An electron in a layer with an electric field and a Robin wall: local-energy bounds

In effective atomic units, H = −½ d²/dz² + 0.1z acts in the 1D continuum region 0 < z < 6, with ∂ψ/∂z = 0.25ψ at z = 0 and ψ = 0 at z = 6. The electric force is 0.1, towards the left wall. Bound E, the lowest level, from both sides.

Bounds, including intermediate ones, are rounded outwards (lower ones down, upper ones up). Gaps and shortfalls come from the printed numbers.

Since 0.1z ≥ 0, and the lowest level without it is at least 0.06568, E ≥ 0.06568.

Put z = 6x and write ψ = f(x). On 0 < x < 1,
  Hf = [−5f″ + 216x f]/360.
The boundary conditions are f′(0) = (3/2)f(0) and f(1) = 0. If f > 0 inside, E lies between the extremes of the local energy e = Hf/f (Barta). For e to stay finite, f needs f″(1) = 0.

For f = a₀ + a₁x + a₂x² + a₃x³ that means 3a₀ − 2a₁ = 0, a₀ + a₁ + a₂ + a₃ = 0 and a₂ + 3a₃ = 0, so f = 4 + 6x − 15x² + 5x³ = (1 − x)(4 + 10x − 5x²). Then e = (25 + 144x + 360x² − 180x³)/(240 + 600x − 300x²), which is least at x = 0 and greatest at x = 1, so 5/48 ≤ E ≤ 349/540.

Degree 4 allows:
  f = (1 − x)(2 + 5x − 10x² + 5x³) = 2 + 3x − 15x² + 15x³ − 5x⁴,
  f′ = 3 − 30x + 45x² − 20x³,
  f″ = −30 + 90x − 60x²,
  360·Hf = 150 − 18x + 948x² − 3240x³ + 3240x⁴ − 1080x⁵,
  e = (25 + 22x + 180x² − 360x³ + 180x⁴)/(120 + 300x − 600x² + 300x³).
Expand both polynomials in x^j(1 − x)^(4 − j):
j | numerator | denominator | ratio
0 | 25 | 120 | 0.208
1 | 122 | 780 | 0.156
2 | 396 | 1020 | 0.388
3 | 166 | 480 | 0.346
4 | 47 | 120 | 0.392
The denominators are positive, so f has no other zero and e is a weighted mean of the ratios. Rows 1 and 4 prove 0.156 ≤ E ≤ 0.392.

Degree 9 does better:
  f = (1 − x)(14 + 35x − 82x² − 46x³ + 238x⁴ − 230x⁵ + 84x⁶ − x⁷ − 4x⁸) = 14 + 21x − 117x² + 36x³ + 284x⁴ − 468x⁵ + 314x⁶ − 85x⁷ − 3x⁸ + 4x⁹,
  f′ = 21 − 234x + 108x² + 1136x³ − 2340x⁴ + 1884x⁵ − 595x⁶ − 24x⁷ + 36x⁸,
  f″ = −234 + 216x + 3408x² − 9360x³ + 9420x⁴ − 3570x⁵ − 168x⁶ + 288x⁷,
  360·Hf = 1170 + 1944x − 12504x² + 21528x³ − 39324x⁴ + 79194x⁵ − 100248x⁶ + 66384x⁷ − 18360x⁸ − 648x⁹ + 864x¹⁰,
  e = (195 + 519x − 1565x² + 2023x³ − 4531x⁴ + 8668x⁵ − 8040x⁶ + 3024x⁷ − 36x⁸ − 144x⁹)/(840 + 2100x − 4920x² − 2760x³ + 14280x⁴ − 13800x⁵ + 5040x⁶ − 60x⁷ − 240x⁸).
Expand both polynomials in x^j(1 − x)^(9 − j):
j | numerator | denominator | ratio
0 | 195 | 840 | 0.2321
1 | 2274 | 9660 | 0.2354
2 | 9607 | 42120 | 0.2281
3 | 21980 | 92160 | 0.2385
4 | 28376 | 117840 | 0.2408
5 | 22483 | 96840 | 0.2322
6 | 12451 | 53400 | 0.2332
7 | 4634 | 19380 | 0.2391
8 | 999 | 4320 | 0.2313
9 | 113 | 480 | 0.2354
Rows 2 and 4, rounded outwards, prove 0.2280 ≤ E ≤ 0.2409. Subdivision sharpens that to 0.2321 ≤ E ≤ 0.2360, with e least at x = 0.

The next level is Δ ≈ 0.404 higher. Polynomials fitted to flatten e about a numerical solution's energy, checked exactly, give:
degree | lower | upper | gap/Δ | seconds
5 | 0.219 | 0.274 | 0.14 | 0.007
7 | 0.2314 | 0.2369 | 0.014 | 0.01
9 | 0.23360 | 0.23425 | 0.0016 | 0.01
11 | 0.2339173 | 0.2339259 | 2.1e-5 | 0.02
14 | 0.233921543 | 0.233921580 | 9.2e-8 | 0.02

At E ≈ 0.2339 the eigenfunction's series begins 1 + 1.5x − 8.42x² + 2.99x³ + 17.2x⁴ − 20.7x⁵, and f/14 begins 1 + 1.5x − 8.36x² + 2.57x³ + 20.3x⁴ − 33.4x⁵. The printed f of degree 9 has ⟨z⟩ ≈ 1.370, against 1.365 for the eigenfunction (both uncertified). Its bounds are 0.0097 Δ apart, while its mean energy is only 5.8e-6 Δ above E (from unrounded values). The comparison bound falls short of the best upper bound by 0.42 Δ (potential's minimum).

The lowest level of H + gz is concave in g, with slope ⟨z⟩. Local-energy bounds put it above 0.2352848 at g = 0.001, above 0.2325538 at g = −0.001 and below 0.2339216 at g = 0. The two chords give 1.3632 ≤ ⟨z⟩ ≤ 1.3678.